Anharmonic zero-point energy of KrF₂

In dimensionless normal coordinates q ∈ ℝ⁴, without rotational and Coriolis terms, model KrF₂ by H = Σωᵢ(pᵢ² + qᵢ²)/2 + V₃ + V₄ + 0.01Σqᵢ⁶, with pᵢ = −i∂ᵢ. In cm⁻¹, ω₁ = 581 (Kr–F stretch), ω₂ = 486 (Kr–F stretch), ω₃ = 232 (bend) and ω₄ = 232 (bend), and

V₃ = −56q₁²q₂ − 19q₂³,
V₄ = 0.9q₁⁴ + 4.8q₁²q₂² − 2.6(q₁²q₃² + q₁²q₄²) + 0.87q₂⁴ − 1.4(q₂²q₃² + q₂²q₄²) + 0.069(q₃⁴ + q₄⁴) + 0.14q₃²q₄².

These are the leading terms, rounded, of a fit to B3LYP/def2-TZVPP gradients, and the sextic wall is added by hand. Bound the lowest eigenvalue E. All claims are about this model, not about experiment.

Bounds, including any figure marked "at least", are rounded outwards (lower ones down, upper ones up), and the threshold for t is rounded up. Widths and percentages come from the printed numbers.

The wall is needed. Without it, the potential along q = t(0, 1, 1, 0) is 359t² − 19t³ − 0.461t⁴, negative beyond t = 14.1, so a wave packet moved out there has arbitrarily low energy.

The harmonic ground state has energy 765.5, plus ¾(0.9 + 0.87 + 0.138) + ¼(4.8 − 5.2 − 2.8 + 0.14) = 0.666 from V₄ and 0.075 from the wall. So E ≤ 766.241. At second order, V₃'s mean slopes lower this by 56.5²/972 = 3.284, and its three-quantum states by 0.661 (0.476 from q₁²q₂). The result, 762.296, is no bound.

For polynomials Wᵢ(q), ‖(∂ᵢ + Wᵢ)ψ‖² ≥ 0 says that pᵢ² ≥ ∂ᵢWᵢ − Wᵢ². So E ≥ L if the potential plus Σωᵢ(∂ᵢWᵢ − Wᵢ²)/2 − L is a sum of squares. A semidefinite program finds W and Gram matrices of sizes 10, 6, 6, 2, 6, 2, 2 and 1, which are then made exact and checked. The slack is the distance from L to the best upper bound, 762.310, relative to the 3.93 by which the harmonic state lies above that.

terms in Wᵢ | coefficients | L | slack | time
linear | 5 | 428.9 | 8480% | 200 ms
linear, and qᵢ², qᵢ³ | 10 | 711.8 | 1290% | 200 ms
any quadratic (without qᵢ³) | 12 | 688.9 | 1870% | 200 ms
cubic in qᵢ and one other mode | 28 | 762.04 | 6.9% | 100 ms
any cubic | 28 | 762.04 | 6.9% | 200 ms

Ritz's method gives E ≤ 762.979 with up to 2 quanta (15 states), 762.312 with up to 4 quanta (70 states) and 762.310 with up to 6 quanta (210 states). Up to 14 quanta change none of these digits.

The last certificate's largest terms are

W₁ ≈ 0.997q₁ − 0.066q₁q₂ + 0.002q₁q₂² − 0.002q₁q₃² − 0.002q₁q₄²
W₂ ≈ 0.998q₂ − 0.078 − 0.039q₂² − 0.036q₁² + 0.002q₁²q₂
W₃ ≈ 0.998q₃ − 0.006q₁²q₃ − 0.005q₂²q₃ + 0.001q₂q₃ + 0.0004q₃³
W₄ ≈ 0.998q₄ − 0.006q₁²q₄ − 0.005q₂²q₄ + 0.001q₂q₄ + 0.0004q₄³

To first order, −56q₁²q₂ calls for 2·(−56)/1648 = −0.068 as the coefficient of q₁q₂ in W₁; the optimum has −0.066. The dual program is a relaxation: it minimizes the energy over moments of q that obey just these inequalities. The next table gives the fall in L when one Wᵢ alone is kept linear, and uncertified moments for linear W / cubic W / the best Ritz state.

mode | loss | ⟨q⟩ | ⟨q²⟩ | ⟨q⁴⟩
1 (581) | 57 | 0 | 0.993 / 0.506 / 0.506 | 79.71 / 0.67 / 0.77
2 (486) | 36 | 0.053 / 0.117 / 0.117 | 0.744 / 0.520 / 0.519 | 44.56 / 0.71 / 0.82
3 (232) | 0.047 | 0 | 0.972 / 0.504 / 0.504 | 76.49 / 0.76 / 0.76
4 (232) | 0.047 | 0 | 0.972 / 0.504 / 0.504 | 76.49 / 0.76 / 0.76

Of the first row's slack, the second row (one-mode terms) removes 85%, and the fourth (those and pairs of modes) 99.919%. For this model of KrF₂, 762.04 ≤ E ≤ 762.310, a width of 0.035% of E. The harmonic value 765.5 is too high by at least 3.1, and the second-order one is not excluded. With the wall raised from 0.01, the same methods give [762.25, 762.47] (width 0.22) at 0.03 and [762.64, 763.02] (width 0.38) at 0.1.

Gaps and ratios use the printed bounds unless stated. Intermediate decimals and uncertified values are each rounded from full precision, but the second-order result uses the printed terms. The final lower bound is the row 'any cubic', and needs its whole certificate, not just the terms printed.